Rabi model: bounds on ⟨a†a⟩

A doublet (σz = ±1, σ₊ = σ₋† = |↑⟩⟨↓|) couples to an untruncated oscillator a. In units of a's quantum,
H = a†a + 2.5σz + 0.6(a + a†)(σ₊ + σ₋).
Enclose ⟨a†a⟩ in the lowest of the states that H connects to |0,↑⟩ (no quanta).

Bounds are rounded outwards (lower ones down, upper ones up), and pivots are rounded down. Widths come from the printed numbers.

aσ₋ annihilates |0,↑⟩, and a†σ₋ and a†σ₊ alternately generate |0,↑⟩, |1,↓⟩, |2,↑⟩, |3,↓⟩, |4,↑⟩, …. In this chain d(n) = ⟨n|H|n⟩ and β(n) = ⟨n−1|H|n⟩², counting sites from 0.
|2j,↑⟩: d(2j) = 2j + 2.5, β(2j) = 0.36(2j).
|2j+1,↓⟩: d(2j+1) = (2j+1) − 2.5 = 2j − 1.5, β(2j+1) = 0.36(2j+1).
Thus d = 2.5, −1.5, 4.5, 0.5, 6.5, 2.5, 8.5, 4.5, … and β = 0, 0.36, 0.72, 1.08, 1.44, 1.8, 2.16, 2.52, ….

The lowest state is a trial state for H + εa†a, whose lowest level therefore obeys E(ε) ≤ E(0) + ε⟨a†a⟩. So E(0) is needed from above, and E(±ε) from below. The state ψ = (14, −100, 15, −8, 1) has Σψ² = 10486 and Σdψ² = 490 − 15000 + 1012.5 + 32 + 6.5 = −13459, and the links subtract 2(1400√0.36 + 1500√0.72 + 120√1.08 + 8√1.44) ≥ 4494.1, so ⟨H⟩ ≤ (−13459 − 4494.1)/10486 ≤ −1.7121. Its own value of a†a, (10000 + 450 + 192 + 4)/10486 ≈ 1.02, is no bound.

For ε = 0.05, d(2j) = 2.1j + 2.5 and d(2j+1) = 2.1j − 1.45. For any weight q > 0, a link can lower the energy by at most qψ(n)² + (β/q)ψ(n−1)², by a completed square. So H ≥ diag R, with R(n) = d(n) − q(n) − β(n+1)/q(n+1) and q(0) = 0. The weights q(2j) = 0.8(2j) and q(2j+1) = 0.5(2j+1) give
R(2j) = 2.1j + 2.5 − 0.8(2j) − 0.72 = 0.5j + 1.78,
R(2j+1) = 2.1j − 1.45 − 0.5(2j+1) − 0.45 = 1.1j − 2.4.
Beyond site 4, R(n) ≥ R(5) = −0.2 ≥ x = −1.6618, so there the pivots of H − x, eliminated inwards by p(n) = d(n) − x − β(n+1)/p(n+1), are at least q(n). From q(5) = 2.5, rounding down:
p(4): 8.3618 − 1.8/2.5 → 7.6418
p(3): 2.3118 − 1.44/7.6418 → 2.1233
p(2): 6.2618 − 1.08/2.1233 → 5.7531
p(1): 0.2118 − 0.72/5.7531 → 0.0866
p(0): 4.1618 − 0.36/0.0866 → 0.0047
All are positive, so E(0.05) ≥ −1.6618.

For ε = −0.05, d(2j) = 1.9j + 2.5 and d(2j+1) = 1.9j − 1.55. The same q gives R(2j) = 0.3j + 1.78 and R(2j+1) = 0.9j − 2.5. Beyond site 4, R(n) ≥ R(5) = −0.7 ≥ x = −1.7631, and from q(5) = 2.5:
p(4): 8.0631 − 1.8/2.5 → 7.3431
p(3): 2.1131 − 1.44/7.3431 → 1.9169
p(2): 6.1631 − 1.08/1.9169 → 5.5996
p(1): 0.2131 − 0.72/5.5996 → 0.0845
p(0): 4.2631 − 0.36/0.0845 → 0.0027
So E(−0.05) ≥ −1.7631.

Hence ⟨a†a⟩ ≥ (−1.6618 + 1.7121)/0.05 = 1.006 and ⟨a†a⟩ ≤ (−1.7121 + 1.7631)/0.05 = 1.02. With more digits in the energies, and ⟨a†a⟩ ≈ 1.01 as the scale:
last site kept | ε | lower | upper | width/⟨a†a⟩
2 | ±0.1 | 0.85 | 1.16 | 0.31
2 | ±0.01 | −0.46 | 2.47 | 2.9
2 | ±0.001 | −13.6 | 15.7 | 29
4 | ±0.1 | 1.0103 | 1.0174 | 0.0070
4 | ±0.01 | 1.003 | 1.024 | 0.021
4 | ±0.001 | 0.91 | 1.11 | 0.20
8 | ±0.1 | 1.0112 | 1.0164 | 0.0051
8 | ±0.01 | 1.01334 | 1.01386 | 5.1e-4
8 | ±0.001 | 1.013569 | 1.013622 | 5.2e-5

The curvature −E″(0) ≈ 0.051 adds about 0.051|ε| to the width at small ε, while errors in the energies are divided by |ε|. From the row with last site 8 and ε = ±0.001, 1.013569 ≤ ⟨a†a⟩ ≤ 1.013622.